Free energy of the hard-core lattice gas on the dice lattice with two types of bond

The infinite dice lattice has sites A, B and C in each cell (x,y). With a bare letter meaning cell 0, the bonds of type 1 are the translates of A–B, A–B(−1,0), B–C and B–C(−1,0); those of type 2 are the translates of A–B(0,−1) and B–C(0,−1). Each site holds n = 0 or 1 particles. The Boltzmann weight has a factor (1 − nᵢnⱼ) for each bond of type 1, (1/3)^(nᵢnⱼ) for each bond of type 2 and (2/3)^nᵢ for each site. Z sums these weights on a box of N sites with free boundaries. Bound p = lim (ln Z)/N, which is −βf per site.

Bounds are rounded outwards (lower ones down, upper ones up). Gaps and percentages come from the printed numbers.

Give the states 0, 1 independent probabilities (3/5, 2/5) on A and C; (1, 0) on B, which breaks no exclusion. By Gibbs–Bogoliubov, p is at least any state's entropy plus its mean log weight, here 0.4487 + (4/15) ln(2/3), so p ≥ 0.3405.

Order the sites by y, then x, then letter, and write the weight as a product of one factor W per site, which depends on that site and on a few earlier ones, its shield. Summing over the last site turns its W into a number R(shield), and so on backwards, so each site multiplies Z by between min R and max R. Moving a positive factor from some sites in one W to their translates in another leaves p unchanged, and can make R more even. Each site is numbered 0, and its shield 1, 2, … is the first k of its list, but always includes those before the semicolon, with which it interacts.
A: B(−1,0), B(0,−1); C(−1,0), C(0,−1), B(1,−1), C(1,−1), B(2,−1), C(2,−1), C(−2,0), B(3,−1), B(−2,0), C(3,−1)
B: A, C(−1,0), C(0,−1); B(1,−1), C(1,−1), B(2,−1), B(−1,0), C(2,−1), C(−2,0), B(3,−1), B(−2,0), C(3,−1)
C: B; C(1,−1), B(2,−1), B(1,−1), C(2,−1), C(−1,0), B(3,−1), B(−1,0), C(3,−1), C(−2,0), B(4,−1), B(−2,0)
States that break an exclusion within the shield cannot occur, and are left out.

With nothing moved, only the sites that interact with site 0 matter.
A: W = (1 − n₀n₁) · (1/3)^(n₀n₂) · (2/3)^n₀, so R(00) = 1 + 2/3 = 5/3, R(01) = 1 + 2/9 = 11/9, R(10) = R(11) = 1.
B: W = (1 − n₀n₁)(1 − n₀n₂) · (1/3)^(n₀n₃) · (2/3)^n₀, so R(000) = 1 + 2/3 = 5/3, R(001) = 1 + 2/9 = 11/9, and otherwise R = 1.
C: W = (1 − n₀n₁) · (2/3)^n₀, so R(0) = 1 + 2/3 = 5/3, R(1) = 1.
Hence 1 × 1 × 1 ≤ e^(3p) ≤ 5/3 × 5/3 × 5/3, and 0.000 ≤ p ≤ 0.511.

At k = 1, move factors from 1 of A to 0 of B; 2 of A to 0 of B; 1 of B to 0 of A; 2 of B to 0 of C and 1 of C to 0 of B.
A: W = (1 − n₀n₁) · (1/3)^(n₀n₂) · (2/3)^n₀ · (11/8)^n₁ · (8/7)^n₂ · (6/7)^n₀, so R(00) = R(11) = 1 + 4/7 = 11/7, R(01) = 8/7 + 32/147 = 200/147, R(10) = 11/8.
B: W = (1 − n₀n₁)(1 − n₀n₂) · (1/3)^(n₀n₃) · (2/3)^n₀ · (8/11)^n₀ · (7/8)^n₀ · (7/6)^n₁ · (12/11)^n₂ · (5/8)^n₀, so R(000) = 1 + 35/132 = 167/132, R(001) = 1 + 35/396 = 431/396, R(010) = R(011) = 12/11, R(100) = R(101) = 7/6, R(110) = R(111) = 14/11.
C: W = (1 − n₀n₁) · (2/3)^n₀ · (11/12)^n₀ · (8/5)^n₁, so R(0) = 1 + 11/18 = 29/18, R(1) = 8/5.
Hence 200/147 × 431/396 × 8/5 ≤ e^(3p) ≤ 11/7 × 14/11 × 29/18, and 0.287 ≤ p ≤ 0.391.

At k = 4, move factors from 1 of A to 0 of B; 2 of A to 0 of B; 1 of B to 0 of A; 2 of B to 0 of C; 3 of B to 0 of C; 1 of C to 0 of B and 1,2 of A to 0,4 of B.
A: With the exclusion already obeyed on 1–3 and 2–4, W = (1 − n₀n₁) · (1/3)^(n₀n₂) · (2/3)^n₀ · (8/5)^n₁ · (4/3)^(−n₁n₂ + n₂) · (19/21)^n₀, so R(0100) = R(0110) = 4/3 + 152/567 = 908/567, R(1000) = R(1001) = R(1100) = 8/5, and otherwise R = 101/63.
B: With the exclusion already obeyed on 3–4, W = (1 − n₀n₁)(1 − n₀n₂) · (1/3)^(n₀n₃) · (2/3)^n₀ · (5/8)^n₀ · (3/4)^(n₀ − n₀n₄) · (21/19)^(n₁ + n₂) · (28/27)^n₃ · (12/19)^n₀, so R(0000) = 1 + 0.197 = 1.197, R(0001) = 1 + 0.263 = 1.263, R(0110) = R(1010) = 1.146, R(1100) = R(1101) = 1.222, R(1110) = 1.267, and otherwise R = 1.105.
C: With the exclusion already obeyed on 2–3 and 2–4, W = (1 − n₀n₁) · (2/3)^n₀ · (19/21)^n₀ · (27/28)^n₀ · (19/12)^n₁, so R(1000) = R(1001) = R(1010) = R(1011) = R(1100) = 19/12, and otherwise R = 155/98.
Hence, rounding outwards, 8/5 × 1.105 × 155/98 ≤ e^(3p) ≤ 101/63 × 1.267 × 19/12, and 0.342 ≤ p ≤ 0.390.

Next, arbitrary moved factors are optimized for each side separately, the lower one by a local search. The upper bound is then the Markov entropy decomposition, which replaces the entropy per site by that of a site given its shield. Gaps are relative to Δ ≈ 0.359, the midpoint of the best bounds.
k | shield states | p ≥ | p ≤ | gap/Δ | time
1 | 14 | 0.344 | 0.389 | 13% | 0.2 s
2 | 16 | 0.346 | 0.379 | 9.2% | 0.1 s
3 | 20 | 0.354 | 0.373 | 5.3% | 0.1 s
4 | 31 | 0.3571 | 0.3598 | 0.75% | 0.2 s
6 | 80 | 0.35844 | 0.35884 | 0.11% | 0.2 s
8 | 193 | 0.35854 | 0.35872 | 0.050% | 0.3 s
10 | 527 | 0.358598 | 0.358630 | 0.0089% | 0.8 s
12 | 1,358 | 0.358606 | 0.358622 | 0.0045% | 4 s

Adding C(0,−1) for A, B(1,−1) for B and B(1,−1) for C at k = 4 divides the gap by 7.0, while adding C(1,−1) for C at k = 2 removes 27% of it. The Bethe approximation, 0.35798, lies 0.17% of Δ below the best lower bound. At k = 10, the upper bound is 0.511 with nothing moved, 0.3883 with one-site factors, 0.36130 with pairs, 0.358716 with triples, 0.358632 with four-site factors and 0.358630 with all.

The local distribution that attains the k = 12 upper bound has, uncertified, ⟨nᵢnⱼ⟩ = 0.009 on type 2 and ⟨nᵢ⟩ = 0.249, against 0 and 0.267 in the product state. With the weight (2/3)^(nᵢ) changed to w^(nᵢ), the bounds on p are these.
w | product state ≥ | k = 10 ≥ | k = 10 ≤
1/3 | 0.191 | 0.2183150 | 0.2183242
1/2 | 0.270 | 0.292972 | 0.292996
3/5 | 0.313 | 0.333197 | 0.333227
2/3 | 0.340 | 0.358598 | 0.358630
3/4 | 0.373 | 0.389008 | 0.389041
4/5 | 0.391 | 0.406616 | 0.406649
7/8 | 0.418 | 0.432218 | 0.432249